The hyperfine ground state of a copper complex with 17 nuclei

A spin 1/2, S₁, has H = Σ A S₁·I (model values, MHz) with 1 × ⁶³Cu (I = 3/2, A = 40), 8 × ³⁵Cl (I = 3/2, A = 30), 4 × ³¹P (I = 1/2, A = 15) and 4 × ¹⁴N (I = 1, A = 4). Bound the lowest energy E₀.

Bounds are rounded outwards (lower ones down, upper ones up), term by term in the sums for δ. Errors come from the printed bounds.

E₀ is at least the sum of the minima of H's parts, and for spins a ≤ b a dot product lies between −a(b+1) and ab. Nucleus by nucleus, E₀ ≥ −40×(1/2)×(3/2 + 1) − 8×30×(1/2)×(3/2 + 1) − 4×15×(1/2)×(1/2 + 1) − 4×4×(1/2)×(1 + 1) = −411.

Call the groups' total spins S₂ to S₅. A star of bonds has no sign problem, so by Perron–Frobenius the ground state has each at its largest size, K = 3/2 for S₂, 8×3/2 = 12 for S₃, 4×1/2 = 2 for S₄ and 4×1 = 4 for S₅. Lieb–Mattis gives its total spin, S = |3/2 + 12 + 2 + 4 − 1/2| = 19. The collinear state gives E₀ ≤ −(1/2)×(40×3/2 + 30×12 + 15×2 + 4×4) = −233, and group by group E₀ ≥ −40×(1/2)×(3/2 + 1) − 30×(1/2)×(12 + 1) − 15×(1/2)×(2 + 1) − 4×(1/2)×(4 + 1) = −277.5.

Slice the couplings into nested layers, each with one coupling to a sum of spins S(…):
  10 S₁·S₂ ≥ −10×(1/2)×(3/2 + 1) = −12.5
  15 S₁·S(2,3) ≥ −15×(1/2)×(27/2 + 1) = −108.75
  11 S₁·S(2,3,4) ≥ −11×(1/2)×(31/2 + 1) = −90.75
  4 S₁·S(2,3,4,5) ≥ −4×(1/2)×(39/2 + 1) = −41
So E₀ ≥ −253.

For spin 1/2 and A > 0 the ground state has every group up and the central spin down, mixed with single flip-flops. Its energy is −ΣAK/2 − δ, where the secular equation reads δ = Σ A²K/(2ΣAK + 2δ − A). Here 2ΣAK = 932 and A²K = 40²×3/2 = 2400, 30²×12 = 10800, 15²×2 = 450, 4²×4 = 64. The right side falls with δ, so upper and lower bounds alternate, starting from half the largest A:
  δ ≤ 20 gives δ ≥ 2400/932 + 10800/942 + 450/957 + 64/968 ≥ 2.57 + 11.46 + 0.47 + 0.06 = 14.56
  δ ≥ 14.56 gives δ ≤ 2400/921.12 + 10800/931.12 + 450/946.12 + 64/957.12 ≤ 2.61 + 11.6 + 0.48 + 0.07 = 14.76
  δ ≤ 14.76 gives δ ≥ 2400/921.52 + 10800/931.52 + 450/946.52 + 64/957.52 ≥ 2.604 + 11.593 + 0.475 + 0.066 = 14.738
  δ ≥ 14.738 gives δ ≤ 2400/921.476 + 10800/931.476 + 450/946.476 + 64/957.476 ≤ 2.605 + 11.595 + 0.476 + 0.067 = 14.743
So E₀ ≥ −(932/4 + 14.743) = −247.743, and E₀ ≤ −247.738.

From above, couple spins of sizes a and b to c (a ⊗ b → c), step by step. In a coupled state Sᵢ acts as gᵢS(X) (projection theorem), with g = 1 at first. Joining X to Y adds the energy G times the product S(X)·S(Y), where G = Σ A gᵢgⱼ over the bonds between them:
  Align S(2,3,4) to 31/2: g = 3/31 for spin 3/2, 4/31 for spin 2 and 24/31 for spin 12.
  S₁ with S(2,3,4), 1/2 ⊗ 31/2 → 15: product (240 − 0.75 − 255.75)/2 = −8.25, G = 40×(3/31) + 30×(24/31) + 15×(4/31) = 900/31, energy −7425/31; g scales by (0.75 − 8.25)/240 = −1/32 and 33/32.
  S(1,2,3,4) with S₅, 15 ⊗ 4 → 19: product (380 − 240 − 20)/2 = 60, G = 4×(−1/32) = −0.125, energy −7.5.
So E₀ ≤ −7425/31 − 7.5 = −15315/62, with S = 19.

Diagonalizing 5 states certifies −247.7413 ≤ E₀ ≤ −247.7412 MHz. Measured from the upper end, and relative to the 14.7412 that it gains below the collinear state, the errors are 1108% for nuclei, 202% for groups, 36% for layers, 0.012% for δ's lower bound on E₀ and 4.9% for the coupled state. At total Sᶻ = 19, ⟨Sᶻ⟩ ≈ −0.469 for S₁, 1.495 for S₂, 11.976 for S₃, 1.999 for S₄ and 4.000 for S₅, which add up to it apart from rounding.